Ground-state energy of a 1:2 mixture of point ions with Z = 1 and 5 in 3 dimensions

Classical point ions of the species P and Q, with charges Z = 1 and 5, fill space in the proportions 1:2. The pair energy is Z_i Z_j/r. A rigid background of charge density −1 neutralizes them, so a formula unit takes the volume 11. Bound E₀, the infimum of the energy per formula unit PQ₂ over all periodic arrangements, with any cell.

Bounds are rounded outwards (lower ones down, upper ones up). Gaps and other differences come from the printed bounds.

Spread each charge over a ball of radius a. That can only lower the repulsions, and the smeared system's field energy is nonnegative. Undoing the self-energy and the change in the background's attraction leaves −3Z²/(5a) − 2πZa²/5 per particle (Onsager, Lieb and Narnhofer). With one radius for all, the best volume is ΣZ²/ΣZ = 51/11, so a = 1.034 and E₀ ≥ −44.373 (bounds use the unrounded a). It's better to let each cover just the background that it neutralizes, which gives −0.9Z²/a:
species | a | bound per particle | number
P | 0.62035 | −1.45080 | 1
Q | 1.0608 | −21.21072 | 2
The sum is E₀ ≥ −43.873.

Neutral crystals can coexist as thick slabs, and their energies add. The table gives Ewald energies per particle. It has the pure crystals and the best compounds tried (overall or for this composition), whose free parameters are tuned within a range.
formula | structure type | if unmixed | change | value, at most
P | bcc | – | – | −1.44423
Q | bcc | – | – | −21.11478
PQ | rock salt | −11.27951 | 0.0034 | −11.27611
PQ₂ | MoSi₂ (c/a = 3.56) | −14.55793 | 0.023 | −14.53469
PQ₂ | fluorite | −14.55793 | 0.19 | −14.36842
PQ₂ | AlB₂ (c/a = 0.64) | −14.55793 | 0.50 | −14.05960
P₂Q | AlB₂ (c/a = 1.03) | −8.00108 | −0.024 | −8.02553
P₅Q | CaCu₅ (c/a = 0.75) | −4.72266 | 0.0015 | −4.72115
P₁₃Q | NaZn₁₃ | −2.84927 | −0.0060 | −2.85526
The lowest combination with the right composition is (3/2) Q + (1/2) P₂Q, with E ≤ −43.7104. Here P₂Q is P6/mmm with a = 1.988 and c/a = 1.028, Q at (0, 0, 0), P at (1/3, 2/3, 1/2). This state is 0.1626 above the better smearing bound. Overlaps account (from unrounded values) for 0.1% (P–P), 2.1% (P–Q) and 29.1% (Q–Q), and field energy for the rest.

More generally, replace each pair energy by a smooth h_ij(r) that is no larger. If the matrix of Fourier transforms ĥ_ij(k) is positive semidefinite, the sum of h over all pairs and self-pairs is a sum of squares over k, so keeping k = 0 alone gives E₀ ≥ [Σ n_i n_j ∫(h_ij − v_ij)/11 − Σ n_i h_ii(0)]/2, where n = 1, 2 and v_ij is the true pair energy. A semidefinite program takes h_ij as a Gaussian-smoothed pair energy plus a polynomial in r² times a Gaussian, and interval arithmetic verifies it. Its dual is the relaxed optimum, a set of neighbour shells (uncertified, and counted only above 0.02 neighbours) that no crystal need have. The uniform balls aren't among these functions, which is why a low degree can do worse. The table has the nearest shell of each kind of pair. Gaps are relative to the size of the upper bound.
method | P around P | Q around P | Q around Q | lower bound | gap | seconds (per Gaussian width)
one radius | – | – | – | −44.373 | 1.5% | –
own radii | – | – | – | −43.873 | 0.37% | –
degree 3 | 10.7 at 1.21 | 4.03 at 1.60 | 15.1 at 2.01 | −43.954 | 0.56% | 0.2
degree 7 | 1.49 at 1.13 | 7.14 at 1.55 | 12.1 at 1.97 | −43.819 | 0.25% | 0.3
degree 15 | 5.62 at 2.20 | 7.74 at 1.54 | 11.8 at 1.96 | −43.8048 | 0.22% | 0.5
degree 25 | 6.03 at 2.21 | 7.74 at 1.54 | 11.7 at 1.96 | −43.8043 | 0.21% | 1.1
So −43.8043 ≤ E₀ ≤ −43.7104. For comparison, Q has 8 Q around Q at 1.87; P₂Q has 3 P around P at 1.15, 6 Q around P at 1.54 and 6 Q around Q at 1.99.

Do the species mix? For one species with Z = 1 at density 1, the same method proves an energy ε of at least −1.4481065 per particle. By scaling, a fully separated state, whatever its crystals, has E ≥ Σ n Z^(5/3) ε ≥ −43.7910, and the pure crystals above give E ≤ −43.6737. No trial state here is below −43.7910, so the bounds only show that mixing saves at most 0.1306 per formula unit.